Three proposed lower bounds for Re³²⁺

In atomic units and in the continuum, 43 electrons around a fixed charge 75 have H = Σ (pᵢ²/2 − 75/rᵢ) + Σ 1/rᵢⱼ, with 903 pairs. E is the lowest energy.
Test these claims.
(a) 1/rᵢⱼ ≥ 1/(rᵢ + rⱼ) ≥ (1/rᵢ + 1/rⱼ)/4 reduces the nuclear charge by 42/4, and filling shells gives E ≥ −64.5²·(2 + 8/4 + 18/9 + 15/16)/2.
(b) The repulsion is at least the Hartree energy, and so at least its tangent at a cloud with potential 43(1/r − 11/(e^(11r) − 1)), whose self-energy is below 43²·11/7. The screened levels sum to at least −13124, so E ≥ −13124 − 43²·11/7.
(c) Bazley's projection gives a pair a repulsion of at least 240/7, from ⟨r₁₂⟩ = 7/240. With 903 pairs added to the bare shells, E ≥ −(5625/2)·(2 + 8/4 + 18/9 + 15/16) + 903·240/7.

Final and intermediate bounds are rounded outwards (lower ones down, upper ones up) unless marked otherwise, with their coefficients rounded in the safe direction. The gap comes from the printed bounds.

1. A trial state. For this bound, take the filling 1s² 2p⁶ 2s² 3d¹⁰ 3s² 3p⁶ 4f¹⁴ 4s¹, which needn't be the atom's own. Average over determinants and drop exchange. By Newton's theorem each pair repels by at most ⟨1/r⟩ of its later member, so each subshell sees a point charge Z* and can be hydrogenic. Within a nodeless one there is a further factor 1 − C(4n, 2n)/16ⁿ, at most 5/8 for 1s, 0.73 for 2p, 0.78 for 3d and 0.81 for 4f. Some combination of hydrogenic 1s, 2s, 3s and 4s is orthogonal to the 1s, 2s and 3s already chosen, and serves as 4s with energy at most −Z*²/32; likewise for 2s, 3s and 3p.
1s²: Z* = 75 − 5/16 = 74.6875, energy −2·74.6875²/2 ≤ −5578
2p⁶: Z* = 75 − 2 − 2.5·0.73 = 71.175, energy −6·71.175²/8 ≤ −3799
2s²: Z* = 75 − 8 − 0.5 = 66.5, energy −2·66.5²/8 ≤ −1105
3d¹⁰: Z* = 75 − 10 − 4.5·0.78 = 61.49, energy −10·61.49²/18 ≤ −2100
3s²: Z* = 75 − 20 − 0.5 = 54.5, energy −2·54.5²/18 ≤ −330
3p⁶: Z* = 75 − 22 − 2.5 = 50.5, energy −6·50.5²/18 ≤ −850
4f¹⁴: Z* = 75 − 28 − 6.5·0.81 = 41.735, energy −14·41.735²/32 ≤ −762
4s¹: Z* = 75 − 42 = 33, energy −33²/32 ≤ −34
The sum gives E ≤ −14558.

2. A bound that holds. The bare shells give −(5625/2)·(2 + 8/4 + 18/9 + 15/16) ≥ −19512. Let v = δ/(e^(δr) − 1). Lowering the centrifugal 1/r² to v² + δv makes −75v solvable (Eckart), with levels −(75/n − nδ/2)²/2 for all ℓ < n. Once n²δ ≥ 150 a level counts as 0, which is higher. Their filled sum is at least
S = −(75 − δ/2)² − 4(75/2 − δ)² − 9(25 − 3δ/2)² − (15/2)(75/4 − 2δ)² = −624375/32 + 3225δ/2 − 109δ²/2.
A cloud with potential Q(1/r − v) turns p²/2 − 75/r into Q/75 of the screened operator plus 1 − Q/75 of the bare one, and each is filled separately. The kernel (1 − e^(−μr))/r < 1/r is positive definite, and completing its square about a potential u(r)/r with u(0) = 0 gives Σ 1/rᵢⱼ ≥ Σ u(rᵢ)/rᵢ − ½∫(u′² + u″²/μ²)dr − 43μ/2. For u = Q(1 − rv) the integral term is Q²(δ + δ³/(5μ²))(15 − π²)/36, and (15 − π²)/36 < 1/7. The rows show the best Q from a scan of integers, and one other.
Q = 43, μ = 1.7δ: E ≥ (43/75)S − (32/75)·19512 − (1849/7 + 1849/(35·1.7²) + 43·1.7/2)δ ≥ −19512 + 605.5δ − 31.25δ², at least −16579 for δ = 9.7.
Q = 49, μ = 1.9δ: E ≥ (49/75)S − (26/75)·19512 − (2401/7 + 2401/(35·1.9²) + 43·1.9/2)δ ≥ −19512 + 650.6δ − 35.61δ², at least −16541 for δ = 9.1.

3. The claims.
(a) comes to −14431 (rounded down), and is false: the trial state lies at least 127 below it. The second inequality is reversed: at the radii 1/75 and 16/75 its sides are 4.41 and 19.9.
(b) comes to about −16030, which the bounds here don't decide. The argument fails. The Hartree energy counts 43²/2 pairs where there are 903, and knows nothing of exchange or correlation. Step 2 pays for that through μ.
(c) comes to 11448 (rounded down), and is false: the trial state lies at least 26006 below it. The projection only counts pairs with both electrons in 1s, and at most one of the 903 is there.

Result: −16541 ≤ E ≤ −14558. The gap is 13.6% of the trial state's total binding, 14558.